The Hartree–Fock weight in acrylamide, from energy moments

Acrylamide, C₃H₅NO, is the planar all-trans zigzag CH₂–CH–C(O)–NH₂, numbered 1 to 4 in that order, with O5 on C3. Its chain bonds lie in the yz plane at ±30° to +y, with the even atoms towards +z, and all its angles are 120°. It has C1–C2 = 1.34, C2–C3 = 1.50, C3–N4 = 1.36, C3–O5 = 1.22, C–H = 1.09 and N–H = 1.01 Å. Ĥ is the Coulomb Hamiltonian of 6 π electrons (32 more are frozen) in 5 orbitals: π₁² π₂² π₃² of Hartree–Fock (RHF) in cc-pVDZ, and the 2 virtual π combinations closest to the STO-3G space. Its rounded integrals define a finite-basis problem, not the continuum one. Energies are in mEh, with totals counted from E(RHF) = −245.842 Eh. The Fock levels are π₁ −569 (37% on C3), π₂ −407 (61% on N4), π₃ −381 (41% on C2), π₄ 209 (40% on C1) and π₅ 380 (39% on C3). Percentages are uncertified weights of orbitals on atoms and, below, of vectors in excitations i → a of the RHF determinant (only the largest are listed).

ψ is the lowest of 50 ¹A′ states (in Cs), with energy E₀. Bound w = |⟨Φ|ψ⟩|², for the RHF determinant Φ, from its Lanczos coefficients a_k (diagonal) and b_k, which encode its energy moments, and a sharp floor under the second level. Bounds are rounded outwards. Widths are taken from the printed bounds; other table entries, intermediate steps and diagnostics use unrounded values.

As exceptions, (V/D)², the share of the variance and the share of the slack come from the printed numbers.

The second ¹A′ level (51% π₂ → π₄), rounded down, is β = 316. A verified Cholesky factorization of Ĥ − β plus a rank-one term proves that only ψ lies below it (this step needs the whole matrix, and is not timed below). So w is Φ's whole weight below 316. These are the heaviest excitations in ψ, each with the norm V and mean energy D of its part of ĤΦ, and the first-order weight (V/D)² (all uncertified):
excitation | coupling V | energy D | (V/D)² | weight in ψ
π₃² → π₄² | 81 | 670 | 0.015 | 0.016
π₂ π₃ → π₄ π₅ | 74 | 1018 | 0.0053 | 0.0082
π₃² → π₄ π₅ | 52 | 983 | 0.0028 | 0.0061
π₁ π₃ → π₄ π₅ | 62 | 1089 | 0.0032 | 0.0047
π₃² → π₅² | 65 | 1066 | 0.0037 | 0.0038

Their V² make up 58% of the variance, b₁² = 198.69². With a₁ = 0, Cantelli's inequality gives w ≥ 316²/(316² + 198.69²) ≈ 0.716. Next, a₂ = 934.24, so the Ritz values are 467.12 ∓ √(467.12² + 198.69²) = −40.50 and 974.74. As E₀ is below the first, averaging (Ĥ − 974.74)² in Φ gives w ≤ (198.69² + 974.74²)/1015.24² ≈ 0.961 (Gauss). For the other side, the pivots of the Lanczos matrix minus β start from d₁ = −316, with d₂ = 934.24 − 316 + 198.69²/316 = 743.2. Closing the chain with a* = β + b₂²/d₂ = 316 + 354.85²/743.2 = 485.4 makes β an eigenvalue, with the levels −52.5, 316 and 1156.1 (Gauss–Radau) and the lowest eigenvector (1, −0.2640, 0.1742). No spectrum with these moments has less weight below β (Chebyshev–Markov–Stieltjes), so w ≥ 1/(1 + 0.2640² + 0.1742²) ≈ 0.909.

Repeating this for 7 steps (0.4 ms to find a_k and b_k), the lowest levels also enclose E₀ (Lehmann, Ritz). The last column uses the uncertified w = 0.94330:
k | a_k | b_k | d_k | a* | E₀ ≥ | E₀ ≤ | w ≥ | w ≤ | width/(1 − w)
1 | 0 | 199 | −316 | 191 | −125.0 | 0 | 0.716 | 1 | 5.0
2 | 934 | 355 | 743 | 485 | −52.5 | −40.4 | 0.909 | 0.961 | 0.92
3 | 1282 | 518 | 796 | 652 | −46.6 | −44.6 | 0.937 | 0.949 | 0.21
4 | 1314 | 480 | 661 | 664 | −45.79 | −45.46 | 0.9424 | 0.9450 | 0.046
5 | 1170 | 580 | 506 | 980 | −45.702 | −45.624 | 0.94311 | 0.94387 | 0.013
6 | 1437 | 595 | 458 | 1088 | −45.689 | −45.671 | 0.94324 | 0.94345 | 0.0037
7 | 1631 | 630 | 543 | 1049 | −45.6852 | −45.6813 | 0.943283 | 0.943334 | 0.00090

At k = 3, 52% of the slack is in the lower bound, whose spectrum puts 0.024 at 316. The true second level has 0.0034, and the heaviest excited levels have 0.019 at 644 (31% π₃² → π₄²), 0.0051 at 695 (25% π₁ → π₅) and 0.0082 at 1021 (21% π₁² → π₄²), uncertified. Lowering β to 135 or 27 would leave w ≥ 0.913 or 0.796. Knowing E₀ = −45.68 would give Eckart's w ≥ 316/361.68 ≈ 0.873, and Gordon's w ≤ 1/(1 + (45.68/198.69)²) ≈ 0.950, and then [0.9370, 0.9448] at k = 2, [0.9424, 0.9437] at k = 3 and [0.94319, 0.94338] at k = 4.

Varying C3–N4, with new orbitals each time:
C3–N4 | b₁ | a₂ | b₂ | β | w ≥ (Cantelli) | w at k = 2 | w later | heaviest excitation
1.20 Å | 197 | 994 | 391 | 328 | 0.735 | [0.914, 0.965] | [0.9478, 0.9499] at k = 4 | 1.5% π₃² → π₄²
1.36 Å | 199 | 934 | 355 | 316 | 0.716 | [0.909, 0.961] | [0.9424, 0.9450] at k = 4 | 1.6% π₃² → π₄²
1.50 Å | 200 | 899 | 336 | 308 | 0.702 | [0.904, 0.957] | [0.9383, 0.9412] at k = 4 | 1.5% π₃² → π₄²
1.60 Å | 201 | 882 | 327 | 303 | 0.693 | [0.902, 0.955] | [0.9360, 0.9390] at k = 4 | 1.5% π₃² → π₄²

So w falls at each step up to 1.50 Å.